Lattice gas on the body-centred tetragonal lattice, with a hard core, V₅ and V₆

The infinite body-centred tetragonal lattice consists of the integer points (x, y, z) with all three coordinates even or all odd, with metric R² = x² + y² + 3z². Each site has an occupation n = 0 or 1, and H = Σ V nᵢnⱼ, counting each pair once, with couplings labelled by symmetry class. No two particles may form a pair of class 1, 2, 3 or 4.

class | R² | example | pairs per site
1 | 4 | (0,0,0) to (2,0,0) | 2
2 | 5 | (0,0,0) to (1,1,1) | 4
3 | 8 | (0,0,0) to (2,2,0) | 2
4 | 12 | (0,0,0) to (0,0,2) | 1
5 | 13 | (0,0,0) to (3,1,1) | 8
6 | 16 | (0,0,0) to (2,0,2), Δz = ±2 | 4

Bound the least energy per site E₀ at each density θ from 0 to close packing, for (V₅, V₆) = (3, 2) and (5, −2).

With spatial averages θ = ⟨n⟩ and P = ⟨nᵢnⱼ⟩, the energy per site is E = 8V₅P₅ + 4V₆P₆. An inequality that holds in every state of a small cluster can be averaged over all the cluster's symmetry images. That makes it a linear constraint on these moments in any configuration, periodic or not. Below, a, b, c, … are the values on a cluster's sites, in order, and brackets give the classes of their pairs. Coexisting domains of two structures attain the chord between their points (θ, E). Kanamori's method proves a chord to be E₀ by writing E minus the chord as a sum of nonnegative terms.

For (3, 2), E = 24P₅ + 8P₆. A search of periodic cells suggests these structures, with moments (θ, P₅, P₆):
I: the empty lattice; (0, 0, 0); E = 0
II: particles only at (0,0,0), with periods (4,0,0), (0,4,0), (2,2,2) (8-site cell, space group I4/mmm); (1/8, 0, 0); E = 0
III: particles only where 3x + 2y + 3z ≡ 0 mod 12 (6-site cell, space group C2/m); (1/6, 1/24, 1/12); E = 5/3

Chord I–II is exact, as E = 24P₅ + 8P₆ ≥ 0.
On the 8-site cluster a (0,0,0), b (2,0,0), c (0,2,0), d (−1,−1,1), e (1,−1,1), f (−1,1,1), g (1,1,1), k (0,0,2) [ab, ac, ad, ae, af, ag, ak, bc, be, bg, cf, cg, de, df, dg, dk, ef, eg, ek, fg, fk, gk excluded; bd, bf, cd, ce in class 5; bk, ck in 6], the integer N = a+b+c+d+e+f+g+k has ⟨N⟩ = 8θ and ⟨N²⟩ = 8θ + 8P₅ + 4P₆, so (N−1)(N−2) ≥ 0 gives L₁ = 1 − 8θ + 4P₅ + 2P₆ ≥ 0.
On the 12-site cluster a (0,0,0), b (2,0,0), c (0,2,0), d (2,2,0), e (−1,−1,1), f (1,−1,1), g (−1,1,1), k (1,1,1), l (0,0,2), m (2,0,2), o (0,2,2), p (2,2,2), add these lines, whose means follow the arrows:
  −(b + c + m + o) − 2(a + e + f + g + k + l) → −16θ
  2(be + bg + ce + cf + em + eo + fo + gm) → 16P₅
  am + ao + bl + cl − (bp + cp + dm + do) → 0, in class 6
Over 49 allowed states the least sum is −2, so L₂ = 1 − 8θ + 8P₅ ≥ 0.
Chord II–III is exact, as E − (40θ − 5) = 4L₁ + L₂ ≥ 0.
On the tetrahedron a (1,1,−1), b (0,0,0), c (0,2,0), d (3,1,1) [ab, ac, bc excluded; bd, cd in 5; ad in 6], N = a+b+c−d has ⟨N⟩ = 2θ and ⟨N²⟩ = 4θ − 4P₅ − 2P₆, so N(N−1) ≥ 0 gives L₃ = θ − 2P₅ − P₆ ≥ 0.
Also 1/6 − θ = (1/6)L₁ + (1/3)L₃, so III is close-packed.

So at chemical potential μ the ground state has θ = 1/8 for 0 < μ < 40. A linear program at fixed θ also bounds E₀, starting from the range that the one-site moment leaves each term alone (Fréchet's inequalities). The table gives its bound at the θ of II and III as larger clusters are admitted, and the worst gap there, relative to |E| = 5/3 of III.

θ | 1/8 | 1/6 | gap
each term alone (Fréchet) | 0 | 0 | 100%
plus L on ≤ 4 sites | 0 | 0 | 100%
plus L on ≤ 8 sites | 0 | 4/3 | 20%
plus L on ≤ 12 sites | 0 | 5/3 | 0

For (5, −2), E = 40P₅ − 8P₆. The candidates are:
I: θ = 0, E = 0
IV: particles only at (0,0,0), with periods (4,0,0), (2,0,2), (0,4,0) (8-site cell, space group Cmmm); (1/8, 0, 1/16); E = −1/2
III: θ = 1/6, E = 1

On (2,0,0), (0,2,0), (0,0,2) [ab excluded; ac, bc in 6], (a+b−c)(a+b−c−1) ≥ 0 gives L₄ = θ − 2P₆ ≥ 0.
Chord I–IV is exact, as E + 4θ = 4L₄ + 40P₅ ≥ 0.
Chord IV–III is exact, as E − (36θ − 5) = 5L₂ + 4L₄ ≥ 0.
So θ = 1/8 for −4 < μ < 36.

The searches whose results were kept took 0.1 s, with candidate clusters and inequalities already listed.